Temple and Schur bounds for V₆ as a triangle with a dangling site on each vertex

All 6 sites are V⁴⁺ (s = 1/2). H = Σ J Sᵢ·Sⱼ over 6 bonds (model values, cm⁻¹):
J = 120 on 1–4, 2–5
J = 100 on 3–6
J = 40 on 1–2, 1–3, 2–3
Bound E(S), the lowest energy of total spin S, and find the ground state's spin.

Bounds are rounded outwards (lower ones down, upper ones up), and the squared elements w and the terms of Schur's sum are rounded up. Errors and differences come from the printed numbers.

With S(…) summing spins, H is H₀ = 120 S₁·S₄ + 100 S₃·S₆ + 120 S₂·S₅ plus V = 40 S₁·S₂ + 40 S₁·S₃ + 40 S₂·S₃. If S(1,4), S(3,6), S(1,3,4,6) and S(2,5) have spins a, b, c and d, H₀ has Kambe's levels ε = 60 a(a+1) + 50 b(b+1) + 60 d(d+1) − 255. Piece by piece,
  20 S(1,2,3)² ≥ 20×(1/2)×(3/2) = 15
Subtract the squares' s(s+1) terms, 60×0.75 = 45. So V ≥ 15 − 45 = −30.

By Weyl, a sector's nth level is at least its nth ε − 30; ρ is this bound for n = 2. Its first Kambe state has ⟨H⟩ = η ≥ E, where each bond of V adds J × projection factors × the dot product of the groups it joins. V's squared elements w to other states follow from 6j symbols, and only nonzero ones are listed. Temple gives E ≥ η − Σw/(ρ − η) if η < ρ. The Schur complement gives E ≥ L if L < ρ and Σ w/(ε − 30 − L) ≤ η − L.

S = 0, 5 multiplets: (a, b, c, d) = (0, 0, 0, 0) at ε = −255, (1, 1, 0, 0) at −35, (0, 1, 1, 1) at −35, (1, 0, 1, 1) at −15, …
  η = −255 + 0 + 0 + 0 = −255, and ρ = −65.
  To (1, 1, 0, 0) at −35: w = 40²×3/16 = 300
  To (0, 1, 1, 1) at −35: w = 40²×3/16 = 300
  To (1, 0, 1, 1) at −15: w = 40²×3/16 = 300
  Temple: E ≥ −255 − 900/190 ≥ −259.74.
  Schur: L = −259.49 works, as 300/194.49 + 300/194.49 + 300/214.49 ≤ 1.5425 + 1.5425 + 1.3987 = 4.4837 ≤ 4.49.

S = 1, 9 multiplets: (a, b, c, d) = (0, 1, 1, 0) at ε = −155, (0, 0, 0, 1) at −135, (1, 0, 1, 0) at −135, (0, 1, 1, 1) at −35, …
  η = −155 + 0 + 0 + 0 = −155, and ρ = −165.
  To (0, 0, 0, 1) at −135: w = 40²×1/16 = 100
  To (1, 0, 1, 0) at −135: w = 40²×1/16 = 100
  To (0, 1, 1, 1) at −35: w = 40²×1/8 = 200
  To (1, 1, 1, 0) at −35: w = 40²×1/8 = 200
  To (1, 1, 0, 1) at 85: w = 40²×1/48 < 33.34
  To (1, 1, 1, 1) at 85: w = 40²×1/16 = 100
  To (1, 1, 2, 1) at 85: w = 40²×5/48 < 166.7
  Temple fails, as η ≥ ρ.
  Schur: L = −176.81 works, as 100/11.81 + 100/11.81 + 200/111.81 + 200/111.81 + 33.34/231.81 + 100/231.81 + 166.7/231.81 ≤ 8.468 + 8.468 + 1.789 + 1.789 + 0.144 + 0.432 + 0.72 = 21.81 ≤ 21.81.

Diagonalization certifies −258.9106 ≤ E(0) ≤ −258.9105. Errors from that upper end, relative to η − E ≈ −255 + 258.9105 = 3.9105, with Schur and Ritz keeping the lowest Kambe states exactly:
  Weyl: ≥ −285 (667%)
  Temple: ≥ −259.74 (21%)
  1 state: ≥ −259.49 (15%), ≤ −255 (100%)
  3 states: ≥ −258.962 (1.3%), ≤ −257.81 (28%)
  4 states: ≥ −258.9106 (<0.01%), ≤ −258.9105 (<0.01%)
Second-order perturbation theory, −255 − 300/220 − 300/220 − 300/240 ≈ −258.977, is too low by 1.7% of η − E.

For other spins Weyl gives E(2) ≥ −65 from (0, 1, 1, 1), E(3) ≥ 55 from (1, 1, 2, 1). So S = 0 is lowest, by between −176.81 + 258.9105 = 82.1005 and −155 + 258.9106 = 103.9106 cm⁻¹.